The double occupancy of C1 in divinyl ether from energy bounds alone

Divinyl ether, C₄H₆O, is the planar all-trans zigzag CH₂–CH–O–CH–CH₂, numbered 1 to 5 in that order. Its chain bonds lie in the yz plane at ±30° to +y, with the even atoms towards +z, and all its angles are 120°. Its bonds, and their symmetric copies, are C1–C2 = 1.34, C2–O3 = 1.36 and C–H = 1.09 Å. Ĥ is the Coulomb Hamiltonian of 6 π electrons (32 more are frozen) in 5 orbitals: π₁² π₂² π₃² of Hartree–Fock (RHF) in cc-pVDZ, and the 2 virtual π combinations closest to the STO-3G space. Its rounded integrals define a finite-basis problem, not the continuum one. Energies are in mEh, with totals counted from E(RHF) = −229.778 Eh. The Fock levels are π₁ −621 (70% on O3), π₂ −390, π₃ −320 (28% each on C1 and C5), π₄ 271 and π₅ 316 (26% each on C2 and C4). Percentages are uncertified weights of orbitals on atoms and, below, of vectors in excitations i → a of the RHF determinant (only the largest are listed).

ψ is the lowest of 28 ¹A₁ states (in C₂v), and A is the double occupancy of C1, n↑n↓ in its atomic π orbital, averaged over its C₂v images. Operators are projected on these states. Atomic orbitals are the valence STO-3G functions, projected on the active orbitals and Löwdin-orthogonalized. Enclose ⟨A⟩ in ψ from the concavity of the lowest energy of Ĥ + λA, using a sharp floor under the second level and these trial states, found anew at each λ in fixed orbitals: Ritz vectors in the Hartree–Fock determinant's Krylov spaces. Bounds are rounded outwards. Widths are taken from the printed bounds; other table entries, intermediate steps and diagnostics use unrounded values.

As exceptions, the worked example's bounds on ⟨A⟩, its δ, each λ* and ratios quoted in the text come from the printed numbers. The Ritz bound U is rounded up, and Temple's L down.

The RHF value is 0.302. A's spectrum lies between A₋ = 0 and A₊ = 1. With ψ as a trial state, the lowest ¹A₁ level of Ĥ + λ(A − 0.3) obeys E₀(λ) ≤ E₀(0) + λ(⟨A⟩ − 0.3). So ⟨A⟩ is enclosed by a Ritz bound U ≥ E₀(0) and Temple's L = E − σ²/(β − E) ≤ E₀(±λ), where E and σ are a trial state's mean energy and spread. β is the second level (at λ = 0, 22% π₃² → π₄²) rounded down, and is proved by an untimed Cholesky factorization after lifting the lowest state. λ is in mEh.

Krylov 4 (4 functions) has U = −51.669. At λ = 50, L = −56.7834 − 10.787²/(341 + 56.7834) ≈ −57.076, so ⟨A⟩ ≥ 0.3 + (−57.076 + 51.669)/50 ≈ 0.191. At λ = −50, L = −47.2948 − 8.1357²/(366 + 47.2948) ≈ −47.455, so ⟨A⟩ ≤ 0.3 + (−51.669 + 47.455)/50 ≈ 0.216.
λ | E | σ | β | L | ⟨A⟩
−200 | −39.114 | 7.72 | 392 | −39.253 | ≤ 0.238
−100 | −43.709 | 7.06 | 377 | −43.828 | ≤ 0.222
−50 | −47.295 | 8.14 | 366 | −47.455 | ≤ 0.216
−20 | −49.828 | 8.93 | 358 | −50.025 | ≤ 0.218
−10 | −50.734 | 9.21 | 356 | −50.943 | ≤ 0.228
0 | −51.670 | 9.48 | 354 | −51.892 | –
10 | −52.635 | 9.75 | 351 | −52.871 | ≥ 0.179
20 | −53.630 | 10.0 | 349 | −53.879 | ≥ 0.189
50 | −56.783 | 10.8 | 341 | −57.076 | ≥ 0.191
100 | −62.583 | 11.9 | 328 | −62.948 | ≥ 0.187
200 | −76.043 | 13.6 | 301 | −76.535 | ≥ 0.175

Summed over excited states, the uncertified curvature −E₀″(0) is χ = 2×0.216²/476 (62% π₃ → π₅) + 2×0.102²/536 (63% π₂ → π₄) + 2×0.0486²/668 (70% π₁ → π₅) + 2×0.122²/714 (36% π₃² → π₄²) + … ≈ 0.000296. If the uncertainty δ = U − L(0) = 0.223 and χ stayed constant, ±λ would give a width of 2δ/λ + χλ, which is least, 0.023, at λ* = √(0.446/0.000296) ≈ 39. Of the actual 0.025, rounding aside, about 62% comes from curvature, 23% from the errors of L and the rest from the error of U. Upper bounds E cannot replace L: doing so at λ = ±2 would claim [0.20465, 0.20524], and miss the true 0.20438.

For each trial space, trying round λ in a range set by λ*, the excitation gap and A's spread, and with the width in units of 0.0976, the distance from RHF's 0.3020 to the uncertified true 0.2044:
trial | dimension | ms each | δ | λ* | best λ tried | lower | upper | width
RHF | 1 | <0.1 | 110 | 860 | ±500 | A₋ | 0.5 | 5.1
Krylov 2 | 2 | <0.1 | 14 | 310 | ±200 | 0.06 | 0.29 | 2.4
Krylov 4 | 4 | 0.2 | 0.22 | 39 | ±50 | 0.191 | 0.216 | 0.26
Krylov 6 | 6 | 0.2 | 0.0055 | 6.1 | ±5 | 0.2025 | 0.2062 | 0.038
Krylov 8 | 8 | 0.3 | 8.1×10⁻⁵ | 0.74 | ±1 | 0.20414 | 0.20461 | 0.0048

From Krylov 4 to Krylov 8, δ shrinks 2700-fold and the width 53-fold. The RHF value, 0.302049, is first excluded by Krylov 2, and Krylov 8 proves that correlation in this space lowers ⟨A⟩ by 0.09743 to 0.09791.

Varying C2–O3, with new orbitals but λ kept near its best value above, Krylov 8 gives:
C2–O3 | RHF value | β − U | δ | λ | lower | upper
1.20 Å | 0.335 | 389 | 0.00024 | ±1 | 0.23916 | 0.24000
1.36 Å | 0.302 | 406 | 8.1×10⁻⁵ | ±1 | 0.20414 | 0.20461
1.50 Å | 0.281 | 416 | 3.1×10⁻⁵ | ±0.5 | 0.18375 | 0.18402
1.60 Å | 0.27 | 420 | 1.6×10⁻⁵ | ±0.5 | 0.17360 | 0.17380

So ⟨A⟩ falls at each step from 1.20 Å to 1.60 Å.